Raising a lower bound a few operators at a time: two Be–O π bonds of BeO at 1.14 Å

BeO, with its nuclei 1.14 Å apart along z. We keep 4 electrons in 4 atom-centred combinations of RHF/cc-pVTZ orbitals, and freeze the other 8. They are 1 = px(Be), 2 = px(O), 3 = py(Be), 4 = py(O).

Let a_p and b_p remove an up and a down electron from orbital p, and E_pq = a_p†a_q + b_p†b_q. Then H = Σ h_pq E_pq + ½ Σ (pq|rs) (E_pq E_rs − δ_qr E_ps) is defined by these rounded integrals, with h_pq = h_qp and (pq|rs) = (qp|rs) = (rs|pq). Any others are set to zero. That can drop small repulsion integrals, apart from their mean field, which we add to h. With that and the rounding, this H is only a model of the active space. Energies are in millihartree.
h11 = −1130, h22 = −2286, h33 = −1130, h44 = −2286, h12 = −143, h34 = −143
(11|11) = 379, (11|22) = 329, (11|33) = 338, (11|44) = 319, (22|22) = 825, (22|33) = 319, (22|44) = 742, (33|33) = 379, (33|44) = 329, (44|44) = 825
(12|12) = 9, (13|13) = 20, (24|24) = 41, (34|34) = 9
(11|12) = 8, (11|34) = 6, (22|12) = −15, (22|34) = −13, (33|12) = 6, (33|34) = 8, (44|12) = −13, (44|34) = −15
(12|34) = 6, (13|24) = 5

E₀ is the lowest energy of this finite-basis H for N↑ = 2 up and N↓ = 2 down electrons. Write u_p = a_p†a_p and d_p = b_p†b_p for the occupations. ⟨H⟩ is linear in the moments, the expectation values of normal-ordered products, which make up the reduced density matrices (RDMs). As H is real, we can take the state to be real, so that a product and its adjoint have the same moment. We also average every state over exchanging up and down, so that ⟨d1⟩ = ⟨u1⟩ and so on. Minimizing ⟨H⟩ over all values of the moments that meet a chosen set of necessary conditions is a semidefinite program, and gives a lower bound (the variational 2-RDM method, or bootstrap).

The N-representability conditions that we impose are:
- Sum rules: ⟨(N↑ − 2)X⟩ = ⟨(N↓ − 2)X⟩ = 0, where X is 1, a_p†a_q or b_p†b_q.
- Box bounds: a product of occupations has a moment between 0 and 1, and any other moment is within ±0.5.
- ⟨A†A⟩ ≥ 0 for each single operator A that is a product of one or two creators or annihilators.
- The square O†O has ⟨O†O⟩ ≥ 0 for every real combination O of the operators in a chosen basis, so that their moment matrix ⟨A†B⟩ is positive semidefinite. It has a block for each way of changing N↑ and N↓, up to exchanging them: a†a (with b†b and 1), a†b, aa, ba, a†a†, a†b†, a and a†. Complete blocks give the P (pair), Q (hole pair) and G (particle–hole) conditions.

This H is small enough to diagonalize, so we do that first. To make a trial state, we take the main kets of the exact lowest state, and optimize and round their amplitudes. This trial state, which we don't normalize, gives an upper bound. In its kets, pq creates the singlet pair a_p†b_q† + a_q†b_p†, and pp creates a_p†b_p†.
ψ = 100|22 44⟩ + 81|12 44⟩ + 81|22 34⟩ + 41|12 34⟩ + 33|11 44⟩ + 33|22 33⟩ + 9|11 34⟩ + 9|12 33⟩ + 3|13 24⟩ + |11 33⟩
Its energy is U ≈ −5188.907, and its correlation energy, counted from the determinant of its most occupied natural orbitals, is 47. The orbitals hold 0.49, 1.51, 0.49 and 1.51 electrons. By the gap we mean U minus the lower bound, and by a gain or loss a rise or fall of the lower bound. We also solve with complete blocks beforehand, and use that bound and E₀ to judge our progress and decide when to stop.

We start with the operators that act only within orbitals {1, 2} or {3, 4}:
Complete blocks: a, a†
Block a†a: 1, u1, a1†a2, a2†a1, u2, u3, a3†a4, a4†a3, u4, d1, b1†b2, b2†b1, d2, d3, b3†b4, b4†b3, d4
Block a†b: a1†b1, a1†b2, a2†b1, a2†b2, a3†b3, a3†b4, a4†b3, a4†b4
Block aa: a2a1, a4a3
Block ba: b1a1, b2a1, b1a2, b2a2, b3a3, b4a3, b3a4, b4a4
Block a†a†: a1†a2†, a3†a4†
Block a†b†: a1†b1†, a1†b2†, a2†b1†, a2†b2†, a3†b3†, a3†b4†, a4†b3†, a4†b4†
The bound is then −5199.45.

At each step we look for single operators or small groups that would rule out the current minimizer, and shortlist them, mainly by cheap estimates that use ψ. We try each candidate by solving again, and keep the one that raises the bound most per operator. Those that we show or work through are picked afterwards: the winner, and a sample that favours large gains and violations. Choices are made before rounding, and ties or very near ties are broken arbitrarily. Gains, losses and computed bounds follow from the rounded gaps, so a very small gain or loss shows as zero. Moments, matrix entries, weights and other diagnostics are each rounded from unrounded values, so they can disagree in the last digits, or show as zero when small. Numbers are computed in floating point unless they are called proved. Proved bounds are rounded outwards, and the windows between them come from the printed numbers, as do percentages. By the minimizer we mean the optimal moments, taken near their analytic centre if they aren't unique.

The dual solution is a certificate: it writes ⟨H⟩ as the bound plus nonnegative terms, such as weighted squares. A term's slack is its value in ψ, so the slacks add up to the gap and show where the bound, or ψ, falls short. In a tight certificate, an operator's square can therefore have a large weight only if the operator nearly annihilates ψ. A certificate's split into squares isn't unique, so squares that we quote in different places can come from different splits. If a square averages to −v at the minimizer, forcing it up to zero should raise the bound by about kv²/2, where k is its stiffness. A new operator often gains more than that, since it allows other squares too. One extra solve gives the stiffness of every square: 1/k = gᵀ(∇²Φ)⁻¹g, where g is the gradient of that average with respect to the independent moments, and Φ = −μ Σ log det is the interior-point solver's barrier, summed over the blocks and scalar inequalities, at the central path's point with μ = gap/200.

Step 1. The gap is 10.54. We try 22 candidates, and show 6.
Terms with most slack, taking at most one from each block: the square of u2 + u4 + d2 − 3.18 + … with weight 109 has 3.9; the square of a2†b2 − a4†b4 − 0.72 a2†b1 + 0.72 a4†b3 + … with weight 31 has 1.2.
The off-diagonal moments that lower the minimizer's energy most, relative to ψ, are ⟨a2†b4†b2a4⟩ = −0.036 (−0.005 in ψ; coefficient 82 in ⟨H⟩, counting every term with this moment), ⟨a2†b2†b4a4⟩ = −0.019 (0.000 in ψ; coefficient 82 in ⟨H⟩), ⟨a1†b3†b4a2⟩ = 0.06 (0.12 in ψ; coefficient 24 in ⟨H⟩) and ⟨a1†b3†b1a3⟩ = −0.036 (−0.005 in ψ; coefficient 40 in ⟨H⟩).
add | lowest eigenvector of the enlarged matrix | eigenvalue −v | eigenvector's square in ψ | k | kv²/2 | gain
a1†b3, a1†b4, a2†b3, a2†b4 | 0.8 a2†b3 + 0.4 a1†b3 − 0.4 a2†b4 − 0.3 a1†b4 | −0.043 | 0.0028 | 10000 | 9.2 | 5.66
a1†b3, a2†b3 | 0.9 a2†b3 + 0.3 a1†b3 | −0.016 | 0.0026 | 43000 | 5.5 | 2.28
b3a1, b3a2, b1a3 | 0.8 b3a1 + 0.5 b1a3 − 0.2 b3a2 | −0.034 | 0.010 | 5600 | 3.2 | 3.98
b3a1, b1a3, b2a3 | 0.8 b1a3 + 0.5 b3a1 − 0.2 b2a3 | −0.034 | 0.010 | 5600 | 3.2 | 3.98
a2†b4†, a3†b1†, a4†b1†, a4†b2† | 0.7 a4†b2† + 0.5 a2†b4† + 0.4 a4†b1† + 0.2 a3†b1† | −0.044 | 0.012 | 4500 | 4.4 | 6.45
a2†b4†, a4†b1†, a4†b2† | 0.8 a4†b2† + 0.5 a2†b4† + 0.2 a4†b1† | −0.034 | 0.010 | 5900 | 3.4 | 4.17
We keep a2†b4†, a3†b1†, a4†b1† and a4†b2†. The operator a3†b1† + 1.8 a4†b1† puts an electron into the bonding combination of py(Be) and py(O), φ3 + 1.8φ4 (where φ_p is orbital p), which already holds 0.98 up electrons. So its square averages to only 0.070 in ψ, against 0.55 for a3†b1† alone. The new certificate has a3†b1† in the square of a4†b2† + 0.69 a4†b1† + 0.2 a3†b1† + 0.15 a2†b4†, with weight 241.

Step 2. The gap is 4.09. We try 22 candidates, and show 10.
Terms with most slack: the square of u4 + d4 + 0.74 u2 − 2.33 + … with weight 351 has 1.1; the square of b3a3 + 0.86 b1a1 − 0.82 b4a4 − 0.77 b2a2 + … with weight 9.1 has 0.7; the square of a4†b4† + 0.82 a2†b2† + 0.25 a3†b4† + 0.25 a4†b3† + … with weight 96 has 0.25.
(a) The minimizer has ⟨a1†a3†a4a2⟩ = 0.105 (0.124 in ψ; coefficient 24 in ⟨H⟩), ⟨u3a1†a2⟩ = 0.093 (0.088 in ψ; coefficient 24 in ⟨H⟩), ⟨u1u3⟩ = 0.035 (0.041 in ψ), ⟨u2u3⟩ = 0.213, ⟨u2u4⟩ = 0.54 and ⟨u2a3†a4⟩ = 0.309. For O = a3a1 − 0.7 a3a2 + 0.2 a4a2,
⟨O†O⟩ = ⟨u1u3⟩ + 0.49⟨u2u3⟩ + 0.04⟨u2u4⟩ − 1.4⟨u3a1†a2⟩ + 0.4⟨a1†a3†a4a2⟩ − 0.28⟨u2a3†a4⟩ = 0.0350 + 0.1044 + 0.0216 − 0.1302 + 0.0420 − 0.0865 = −0.0137, against 0.0007 in ψ.
Adding a3a1, a3a2 and a4a2 would give the enlarged matrix the lowest eigenvalue −0.0092, whose eigenvector's square has stiffness 19000, which suggests a gain of 0.80. They gain 0.92, though none of them helps alone.
(b) The minimizer has ⟨d2a3†a4⟩ = 0.312 (0.321 in ψ; coefficient −52 in ⟨H⟩) and ⟨a1†b3†b4a2⟩ = 0.107 (0.118 in ψ; coefficient 24 in ⟨H⟩). For A = a4†b2†, B = a3†b2† and C = a3†b1†,
⟨A†A⟩ = 1 − ⟨u2⟩ − ⟨u4⟩ + ⟨u2d4⟩ = 0.038
⟨A†B⟩ = −⟨a3†a4⟩ + ⟨d2a3†a4⟩ = −0.0904, ⟨B†B⟩ = 1 − ⟨u2⟩ − ⟨u3⟩ + ⟨u2d3⟩ = 0.211
⟨A†C⟩ = ⟨a1†b3†b4a2⟩ = 0.107, ⟨B†C⟩ = −⟨a1†a2⟩ + ⟨d3a1†a2⟩ = −0.319, ⟨C†C⟩ = 1 − ⟨u1⟩ − ⟨u3⟩ + ⟨u1d3⟩ = 0.54
So O = A + 0.9B + 0.3C has ⟨O†O⟩ = −0.013, against 0.0019 in ψ.
Adding a3†b2† would give eigenvalue −0.0085 and stiffness 16000, so we expect 0.58. It gains 0.77.
Gains from other candidates: a3†a1, a3†a2 and a4†a1 → 0.76; a3†a2, a4†a1 and a4†a2 → 0.91; a3a1, a4a1 and a4a2 → 0.77; a1†a3†, a1†a4† and a2†a4† → 0.92; a1†a3†, a2†a3† and a2†a4† → 0.77; a1†a4† and a2†a4† → 0.42; a1†b4† → 0.04; a2†b3† → 0.08.
We keep a3†b2†, which puts a pair into px(O) and py(Be). The operator a3†b2† + 0.6 a3†b1† puts an electron into the bonding combination of px(O) and px(Be), φ2 + 0.6φ1, which already holds 0.98 down electrons. So its square averages to only 0.021 in ψ, against 0.21 for a3†b2† alone. The new certificate has a3†b2† in the square of a4†b2† + 0.39 a3†b2† + 0.39 a4†b1† + 0.26 a3†b1† + …, with weight 187, and its cross terms with a3†b2† supply −145 of the coefficient −572 of ⟨a3†a4⟩ in ⟨H⟩.

Step 3. The gap is 3.32. We try 22 candidates, and show 12.
(a) The minimizer has ⟨u2u4⟩ = 0.540 (0.551 in ψ) and ⟨u2a3†a4⟩ = 0.311 (0.316 in ψ; coefficient −52 in ⟨H⟩). For A = a2†a4†, B = a2†a3† and C = a1†a3†,
⟨A†A⟩ = 1 − ⟨u2⟩ − ⟨u4⟩ + ⟨u2u4⟩ = 0.036
⟨A†B⟩ = −⟨a3†a4⟩ + ⟨u2a3†a4⟩ = −0.0923, ⟨B†B⟩ = 1 − ⟨u2⟩ − ⟨u3⟩ + ⟨u2u3⟩ = 0.212
⟨A†C⟩ = ⟨a1†a3†a4a2⟩ = 0.113, ⟨B†C⟩ = −⟨a1†a2⟩ + ⟨u3a1†a2⟩ = −0.311, ⟨C†C⟩ = 1 − ⟨u1⟩ − ⟨u3⟩ + ⟨u1u3⟩ = 0.54
So O = A + 0.7B + 0.2C has ⟨O†O⟩ = −0.010, against 0.0007 in ψ.
Adding a1†a3†, a2†a3† and a2†a4† would give eigenvalue −0.0065 and stiffness 19000, so we expect 0.40. They gain 0.56, though none of them helps alone.
(b) The minimizer has ⟨u2u4⟩ = 0.540 (0.551 in ψ) and ⟨u4a1†a2⟩ = 0.311 (0.316 in ψ; coefficient −52 in ⟨H⟩). For A = a2†a4† and B = a1†a4†,
⟨A†A⟩ = 1 − ⟨u2⟩ − ⟨u4⟩ + ⟨u2u4⟩ = 0.0360
⟨A†B⟩ = −⟨a1†a2⟩ + ⟨u4a1†a2⟩ = −0.0923, ⟨B†B⟩ = 1 − ⟨u1⟩ − ⟨u4⟩ + ⟨u1u4⟩ = 0.212
So O = A + 0.4B has ⟨O†O⟩ = −0.0039, against 0.0030 in ψ.
Adding a1†a4† and a2†a4† would give eigenvalue −0.0035 and stiffness 27000, so we expect 0.17. They gain 0.22, though neither helps alone.
Gains from other candidates: a1†a3, a1†a4, a2†a3 and a2†a4 → 0.75; a1†a4, a2†a3 and a2†a4 → 0.56; a3†a1, a3†a2, a4†a1 and a4†a2 → 0.75; b1†b3, b1†b4 and b2†b3 → 0.56; b1†b3, b1†b4, b2†b3 and b2†b4 → 0.75; b1†b4, b2†b3 and b2†b4 → 0.56; a3a1 and a4a1 → 0.22; a3a1, a4a1, a3a2 and a4a2 → 0.75; a3a1, a4a1 and a4a2 → 0.56; a1†a3†, a1†a4†, a2†a3† and a2†a4† → 0.75.
We keep a1†a3, a1†a4, a2†a3 and a2†a4. The operator a1†a4 + 1.8 a2†a4 puts an electron into the bonding combination of px(Be) and px(O), φ1 + 1.8φ2, which already holds 0.98 up electrons. So its square averages to only 0.075 in ψ, against 0.55 for a1†a4 alone. The new certificate has a1†a4 in the square of a2†a3 + 0.39 a1†a3 − 0.39 a2†a4 − 0.21 a1†a4, with weight 90, and its cross terms with a1†a4 supply −15 of the coefficient −52 of ⟨u4a1†a2⟩ in ⟨H⟩.

Step 4. The gap is 2.572. We try 21 candidates, and show 6.
Slack in each block or other part of the certificate, leaving out any that rounds to zero: a†a 1.04, a†b 0.27, aa 0.01, ba 0.37, a†a† 0.01, a†b† 0.87.
Terms with most slack: the square of u2 + u4 + d2 − 2.46 + … with weight 216 has 0.8; the square of a2†b2† + a4†b4† − 0.11 a1†b1† − 0.11 a3†b3† + … with weight 41 has 0.40.
The minimizer has ⟨u2a3†a4⟩ = 0.3125 (0.3159 in ψ; coefficient −52 in ⟨H⟩) and ⟨a2†b2†b4a3⟩ = 0.014 (0.000 in ψ; coefficient 0 in ⟨H⟩). For A = a2†a3, B = a2†a4, C = a1†a4 and D = b4†b2,
⟨A†A⟩ = ⟨u3⟩ − ⟨u2u3⟩ = 0.0448
⟨A†B⟩ = ⟨a3†a4⟩ − ⟨u2a3†a4⟩ = 0.09238, ⟨B†B⟩ = ⟨u4⟩ − ⟨u2u4⟩ = 0.2041
⟨A†C⟩ = −⟨a1†a3†a4a2⟩ = −0.1273, ⟨B†C⟩ = −⟨u4a1†a2⟩ = −0.3125, ⟨C†C⟩ = ⟨u4⟩ − ⟨u1u4⟩ = 0.547
⟨A†D⟩ = ⟨a2†b2†b4a3⟩ = 0.0136, ⟨B†D⟩ = ⟨a2†b2†b4a4⟩ = −0.0114, ⟨C†D⟩ = ⟨a1†b2†b4a4⟩ = 0.014, ⟨D†D⟩ = ⟨u2⟩ − ⟨u2u4⟩ = 0.20
So O = A − 0.75B − 0.2C − 0.1D has ⟨O†O⟩ = −0.0018, against 0.0027 in ψ.
Adding b4†b2 would give eigenvalue −0.0012 and stiffness 150000, so we expect 0.11. It gains 0.126.
Gains from other candidates: b1†b4 → 0.109; b2†b3 → 0.105; b3†b2 → 0.071; a1†b3† and a1†b4† → 0.041; a1†b4† and a2†b3† → 0.034.
We keep b4†b2, which moves an electron from px(O) to py(O). The new certificate has b4†b2 in the square of a2†a3 − 0.57 a2†a4 − 0.2 a1†a4 − 0.07 b4†b2 + …, with weight 124.

Step 5. The gap is 2.446. We try 23 candidates, and show 8.
Off the diagonal, the energy is lowered most by ⟨a2†b2†b4a4⟩ = −0.009 (0.000 in ψ; coefficient 82 in ⟨H⟩), ⟨a2†b4†b2a4⟩ = −0.011 (−0.005 in ψ; coefficient 82 in ⟨H⟩), ⟨a3†a4⟩ = 0.4048 (0.4041 in ψ; coefficient −572 in ⟨H⟩) and ⟨a1†b1†b3a3⟩ = −0.009 (0.000 in ψ; coefficient 40 in ⟨H⟩).
The minimizer has ⟨a1†b3†b1a3⟩ = −0.0140 (−0.005 in ψ; coefficient 40 in ⟨H⟩), ⟨u1d3⟩ = 0.03469, ⟨u2d3⟩ = 0.2142, ⟨d3a1†a2⟩ = 0.08228 and ⟨a1†b3†b2a3⟩ = −0.0076. For O = b1a3 − 0.37 b2a3 + 0.3 b3a1,
⟨O†O⟩ = 1.09⟨u1d3⟩ + 0.1369⟨u2d3⟩ − 0.74⟨d3a1†a2⟩ + 0.6⟨a1†b3†b1a3⟩ − 0.222⟨a1†b3†b2a3⟩ = 0.03781 + 0.02932 − 0.06089 − 0.00840 + 0.00169 = −0.00047, against 0.0041 in ψ.
Adding b3a1, b1a3 and b2a3 would give eigenvalue −0.00038 and stiffness 30000, so we expect 0.002. They gain 0.003, though none of them helps alone.
Other candidates:
add | eigenvector | −v | in ψ | k | kv²/2 | gain
b1†b3 | 0.8 a2†a3 + 0.6 a1†a3 − 0.2 a1†a4 + 0.06 b1†b3 + … | −0.00086 | 0.00078 | 240000 | 0.089 | 0.114
b1†b4 | 0.9 a2†a3 − 0.4 a2†a4 + 0.3 a1†a3 + 0.04 b1†b4 + … | −0.00080 | 0.0010 | 370000 | 0.12 | 0.128
b3†b1 | 0.5 a1†a3 + 0.5 b3†b1 + 0.5 b4†b2 + 0.5 a2†a4 + … | −0.0078 | 0.00076 | 12000 | 0.37 | 0.278
b4†b1 | 0.6 a2†a3 + 0.6 b4†b1 − 0.4 a2†a4 − 0.3 b4†b2 + … | −0.0080 | 0.0019 | 24000 | 0.77 | 0.366
b3a1, b1a3, b1a4 | 0.9 b1a3 − 0.3 b1a4 + 0.3 b3a1 | −0.00036 | 0.0036 | 29000 | 0.002 | 0.002
a1†b4†, a2†b3† | 0.5 a4†b1† − 0.5 a1†b4† + 0.5 a2†b3† − 0.5 a3†b2† + … | −0.0049 | 0.00056 | 4000 | 0.048 | 0.046
a2†b3† | 0.7 a4†b2† + 0.6 a2†b4† + 0.4 a4†b1† + 0.2 a2†b3† + … | −0.0014 | 0.0011 | 20000 | 0.020 | 0.026
We keep b4†b1, which moves an electron from px(Be) to py(O). The operator b4†b1 − 0.6 b4†b2 takes an electron from the antibonding combination of px(Be) and px(O), φ1 − 0.6φ2, which holds only 0.02 down electrons. So its square averages to only 0.0088 in ψ, against 0.041 for b4†b1 alone. The new certificate has b4†b1 in the square of a2†a3 + 0.5 a1†a3 − 0.3 a2†a4 + 0.18 b4†b1 − 0.14 b4†b2 + …, with weight 117.

Step 6. The gap is 2.080. We try 22 candidates, and show 11.
(a) The minimizer has ⟨a1†b3†b1a3⟩ = −0.01408 (−0.005 in ψ; coefficient 40 in ⟨H⟩), ⟨u1d3⟩ = 0.03459, ⟨u2d3⟩ = 0.2139, ⟨d3a1†a2⟩ = 0.08192 and ⟨a1†b3†b2a3⟩ = −0.00883. For O = b3a1 − 0.37 b3a2 + 0.3 b1a3,
⟨O†O⟩ = 1.09⟨u1d3⟩ + 0.1369⟨u2d3⟩ − 0.74⟨d3a1†a2⟩ + 0.6⟨a1†b3†b1a3⟩ − 0.222⟨a1†b3†b2a3⟩ = 0.037703 + 0.029283 − 0.060621 − 0.008448 + 0.001960 = −0.000123, against 0.0041 in ψ.
Adding b3a1, b3a2 and b1a3 would give eigenvalue −0.00011 and stiffness 32000, so we expect less than 0.001. They gain 0.000.
(b) The minimizer has ⟨a1†b3†b1a3⟩ = −0.014 (−0.005 in ψ; coefficient 40 in ⟨H⟩) and ⟨a2†b4†b2a4⟩ = −0.012 (−0.005 in ψ; coefficient 82 in ⟨H⟩). For A = a1†a3, B = a2†a4, C = b1†b3 and D = b2†b4,
⟨A†A⟩ = ⟨u3⟩ − ⟨u1u3⟩ = 0.203
⟨A†B⟩ = −⟨a1†a4†a3a2⟩ = −0.2029, ⟨B†B⟩ = ⟨u4⟩ − ⟨u2u4⟩ = 0.203
⟨A†C⟩ = ⟨a1†b3†b1a3⟩ = −0.0141, ⟨B†C⟩ = ⟨a1†b4†b2a3⟩ = 0.0081, ⟨C†C⟩ = ⟨u3⟩ − ⟨u1u3⟩ = 0.203
⟨A†D⟩ = ⟨a1†b4†b2a3⟩ = 0.0081, ⟨B†D⟩ = ⟨a2†b4†b2a4⟩ = −0.0122, ⟨C†D⟩ = −⟨a1†a4†a3a2⟩ = −0.2029, ⟨D†D⟩ = ⟨u4⟩ − ⟨u2u4⟩ = 0.203
So O = A + B + C + D has ⟨O†O⟩ = −0.020, against 0.0004 in ψ.
Adding b1†b3 and b2†b4 would give eigenvalue −0.0051 and stiffness 7200, so we expect 0.094. They gain 0.356, and separately they gain 0.133 and 0.126.
Gains from other candidates: a3†a1, a4†a2 and b3†b1 → 0.185; b1†b3 → 0.133; b1†b4 → 0.141; b2†b3 → 0.131; b2†b4 → 0.126; a1†b3† → 0.006; a1†b3† and a2†b3† → 0.034; a1†b4† and a2†b3† → 0.030; a2†b3† → 0.017.
We keep b1†b3 and b2†b4. The new certificate has b1†b3 in the square of a2†a4 + 0.92 a1†a3 + 0.16 b2†b4 + 0.16 b1†b3 + …, with weight 103, and its cross terms with b1†b3 supply 30 of the coefficient 40 of ⟨a1†b3†b1a3⟩ in ⟨H⟩.

Step 7. The gap is 1.724. We try 20 candidates, and show 7.
add | eigenvector | −v | in ψ | k | kv²/2 | gain
b2†b3 | 0.7 a2†a3 + 0.5 b2†b3 − 0.3 a2†a4 + 0.3 a1†a3 + … | −0.0012 | 0.0012 | 19000 | 0.014 | 0.064
b2†b3, b3†b1, b3†b2 | 0.6 a2†a3 − 0.4 a2†a4 + 0.4 b3†b1 + 0.3 b4†b1 + … | −0.0020 | 0.0012 | 27000 | 0.054 | 0.279
b3†b1 | 0.6 a2†a4 − 0.5 b3†b1 − 0.5 b4†b2 − 0.3 a2†a3 + … | −0.0011 | 0.00075 | 50000 | 0.030 | 0.049
b3†b2 | 0.6 a2†a3 + 0.5 b4†b1 − 0.4 b4†b2 − 0.1 b3†b2 + … | −0.00058 | 0.00091 | 120000 | 0.020 | 0.018
a1†b3† | 0.9 a4†b2† + 0.3 a4†b1† + 0.3 a3†b2† + 0.04 a1†b3† + … | −0.00021 | 0.00029 | 220000 | 0.005 | 0.017
a1†b4† | 0.7 a4†b2† − 0.4 a2†b4† + 0.3 a4†b1† − 0.2 a1†b4† + … | −0.0011 | 0.00068 | 26000 | 0.016 | 0.040
a2†b3† | 0.7 a4†b2† − 0.4 a2†b4† + 0.3 a4†b1† − 0.2 a2†b3† + … | −0.0011 | 0.00068 | 24000 | 0.015 | 0.037
We keep b2†b3, b3†b1 and b3†b2. The operator b3†b2 + 1.8 b4†b2 puts an electron into the bonding combination of py(Be) and py(O), φ3 + 1.8φ4, which already holds 0.98 down electrons. So its square averages to only 0.075 in ψ, against 0.55 for b3†b2 alone. The new certificate has b3†b2 in the square of a2†a3 + 0.42 b4†b1 − 0.41 a2†a4 − 0.19 b4†b2 − 0.1 b3†b2 + …, with weight 179, and its cross terms with b3†b2 supply 16 of the coefficient 24 of ⟨a1†a3†a4a2⟩ in ⟨H⟩.

With 16 operators added, the bound is −5190.352 and the gap is 1.445. We stop here, because little is left to gain in this way.

To judge what completing one block would gain, we can add up kv²/2 over the negative eigenvectors that it would have at the last minimizer:
block | lowest eigenvalue | Σ kv²/2 | gain
a†a | −0.0038 | 0.16 | 0.264
a†b | −0.00037 | 0.021 | 0.045
aa | 0 | 0 | 0.000
ba | −0.0016 | 0.054 | 0.102
a†a† | 0 | 0 | 0.000
a†b† | −0.0015 | 0.036 | 0.047
Completing every block, which gives all of P, Q and G, would leave a gap of 1.167. Adding the T1 and T2 conditions as well, ⟨O†O + OO†⟩ ≥ 0 for every cubic O, would leave 0.288.

To see which of the first 6 choices still matter, we take each out of the final basis in turn:
operators | gain when added | loss if removed now
a2†b4†, a3†b1†, a4†b1†, a4†b2† | 6.45 | 2.72
a3†b2† | 0.77 | 0.620
a1†a3, a1†a4, a2†a3, a2†a4 | 0.75 | 1.127
b4†b2 | 0.126 | 0.224
b4†b1 | 0.366 | 0.265
b1†b3, b2†b4 | 0.356 | 0.274

A cheaper search takes the candidate with the highest score per operator at each step, without trying the others. Let −v be the lowest eigenvalue that the candidate's block would have at the minimizer, and s the average in ψ of that eigenvector's square. From the same start, each score picks up to 13 operators, and stops sooner if it finds no candidate that fits. These are its picks, and the gap after each:
By the violation v: b3a1, b4a1 and b1a3 → 6.56; b3a2 and b4a2 → 3.43; a2†a3, a2†a4, b4†b1 and b4†b2 → 2.713; a1†a4 → 2.395; a1†a3 → 2.238; b1†b3 and b2†b4 → 1.781.
By the relative violation v/(v + s): a1†b3 and a2†b3 → 8.26; a1†b4 → 5.78; a2†b4 → 4.88; a3†b1 → 4.62; a4†b1 → 4.37; a4†b2 → 4.31; a3†b2 → 4.23; a3a1, a4a1 and a4a2 → 3.88; a3a2 → 3.80.
By their product v²/(v + s): a1†b3, a1†b4, a2†b3 and a2†b4 → 4.88; a2†a3, a2†a4, b1†b3 and b2†b3 → 3.30; a1†a4 → 2.968; a1†a3 → 2.693; b2†b4 → 2.385; b4†b1 and b4†b2 → 1.727.
The search above left 1.724 after 13 operators.

The sum-of-squares certificate for the conditions that we chose, rounded to rational numbers and verified in exact arithmetic, proves E₀ ≥ −5190.353. These are some of its main squares:
weight | operator | slack
255 | d2 + 0.97 u2 + 0.69 d4 − 1.99 + … | 0.69
182 | a2†b1 − 0.79 a2†b2 − 0.21 a1†b1 + 0.19 a4†b3 + … | 0.10
180 | a2†a3 + 0.42 a1†a3 + 0.42 b4†b1 − 0.39 a2†a4 + … | 0.15
92 | a4†a3 − 0.81 u4 − 0.59 d4 + 0.76 + … | 0.14
43 | a2†a4 + 0.98 a1†a3 − 0.9 b3†b1 − 0.84 b4†b2 + … | 0.07
34 | a3†b4† − a4†b3† + 0.74 a1†b2† − 0.74 a2†b1† | 0.02
To see why a2†b1 and a2†b2 go together, note that a2†b1|11 44⟩ = a2†b2|12 44⟩. These kets have amplitudes 33 and 81 in ψ, so they cancel in a2†b1 − 0.41 a2†b2. Its square averages to 0.0027 in ψ, against 0.028 for a2†b1 alone.

With the trial state, we have proved −5190.353 ≤ E₀ ≤ −5188.906, a window of 1.447, or 3.1% of ψ's correlation energy. Our earlier diagonalization gave E₀ ≈ −5189.088, so the lower bound is off by 1.265 and the upper by 0.182.